How low can the lattice energy of rigid-ion YScO₃ be, over all crystal structures?

Ions are modelled as classical hard spheres with central point charges: Y³⁺ of radius 0.9 Å, Sc³⁺ of radius 0.75 Å and O²⁻ of radius 1.4 Å. Two ions that don't overlap have the energy Z_i Z_j/r, with r in Å, so the unit is e²/(4πε₀ Å), about 14.4 eV. The radii only define a model, which needn't reproduce a real compound. Bound E₀, the infimum of the Ewald energy per formula unit over all periodic arrangements with the composition YScO₃, at any density and with any cell.

Bounds are rounded outwards (lower ones down, upper ones up), and the separate crystals' energies up. Gaps come from the printed bounds, as does the final percentage saved, which is rounded up.

Onsager spreads each charge over its ion's surface. By Newton's theorem no pair energy changes, and the total with the self-energies Z²/(2R) is a nonnegative field energy. So E₀ ≥ −(9/0.9 + 9/0.75 + 12/1.4)/2 ≈ −(10 + 12 + 8.5714)/2 ≥ −15.29. Shells of like sign may overlap, since that only lowers their repulsion. So the cations' shells can grow by δ if the anions' shrink by δ. The best δ solves 9/(0.9 + δ)² + 9/(0.75 + δ)² = 12/(1.4 − δ)², and δ = 0.4 gives E₀ ≥ −(9/1.3 + 9/1.15 + 12/1)/2 ≈ −(6.9231 + 7.8261 + 12)/2 ≥ −13.38.

The contact distances are Y–Y 1.8, Y–Sc 1.65, Y–O 2.3, Sc–Sc 1.5, Sc–O 2.15, O–O 2.8, and the radius ratios are 0.64 and 0.54. Each structure type (or its antitype) below has its free parameters tuned within a range and is shrunk until ions touch. Only the nearest shells are listed.
type | O around Y | O around Sc | touching, to 0.5% | volume (Å³) | E, at most
ilmenite (c/a = 2.64) | 6 at 2.30, 3 at 3.62 | 6 at 2.15, 3 at 3.87 | Y–O, Sc–O, O–O | 67.5 | −11.239
tilted perovskite (c/a = 2.3) | 3 at 2.30, 6 at 2.91 | 6 at 2.15, 6 at 4.10 | Y–O, Sc–O | 68.6 | −10.939
cubic perovskite | 12 at 3.04, 24 at 5.27 | 6 at 2.15, 24 at 4.81 | Sc–O | 79.5 | −10.361
BaNiO₃ (c/a = 1) | 6 at 2.81, 6 at 3.25 | 6 at 2.15, 18 at 4.52 | Sc–O, O–O | 77.0 | −10.137
The first is R-3 (hexagonal axes) with a = 5.614 and c/a = 2.644, Y at (0, 0, 0.358), Sc at (0, 0, 0.153), O at (0.302, 0.027, 0.248). Separate crystals, (1/2) Y₂O₃ (corundum type, −10.881 each) + (1/2) Sc₂O₃ (corundum type, −11.621 each), give −11.251, which is lower.
The ilmenite type lies 2.141 above the better smearing bound. No shells overlap in it, so all of that is field energy.

More generally, replace each pair energy by a smooth h_ij(r) that is no larger beyond contact. If the matrix of Fourier transforms ĥ_ij(k) is positive semidefinite, the sum of h over all pairs and self-pairs is a sum of squares over k, so E₀ ≥ −[h_YY(0) + h_ScSc(0) + 3h_OO(0)]/2. A semidefinite program takes h_ij as a Gaussian-smoothed pair energy plus a polynomial in r² times a Gaussian, and interval arithmetic verifies it. Its dual is the relaxed optimum, a set of neighbour shells (uncertified, and counted only above 0.02 neighbours) that no crystal need have. Gaps are relative to the best lattice energy found.
method | O touching Y | O touching Sc | h_YY(0), h_ScSc(0), h_OO(0) | lower bound | gap | seconds (per Gaussian width)
ionic radii | – | – | 10.000, 12.000, 2.857 | −15.29 | 36% | –
shifted radii | – | – | 6.923, 7.826, 4.000 | −13.38 | 19% | –
degree 3 | 8.67 | 9.07 | 6.023, 6.613, 3.857 | −12.104 | 7.6% | 1.4
degree 7 | 7.69 | 8.41 | 5.5181, 6.1094, 4.0070 | −11.825 | 5.1% | 2.5
degree 15 | 7.71 | 8.17 | 5.521, 6.101, 3.988 | −11.793 | 4.8% | 4.6
degree 23 | 7.71 | 8.16 | 5.520, 6.099, 3.989 | −11.793 | 4.8% | 10
So −11.793 ≤ E₀ ≤ −11.251.

nearest shells | relaxed optimum | ilmenite type
Y around Y | 5.12 at 3.47, 2.4 at 4.82 | 3 at 3.32, 1 at 4.22
Sc around Y | 6.87 at 3.31, 15 at 5.37 | 1 at 3.04, 3 at 3.76
O around Y | 7.71 at 2.30, 7.5 at 3.86 | 6 at 2.30, 3 at 3.62
Sc around Sc | 6.41 at 3.16, 2.71 at 4.45 | 3 at 3.27, 1 at 4.54
O around Sc | 8.16 at 2.15, 8.43 at 3.68 | 6 at 2.15, 3 at 3.87
O around O | 10.9 at 2.80, 15.8 at 4.29 | 3 at 2.80–2.81, 5 at 3.17–3.21
Without the hard cores between like charges, the bound falls to −11.945, and the optimum has O–O pairs at 2.63.

So forming YScO₃ from the separate crystals above can save at most 4.9% of their lattice energy.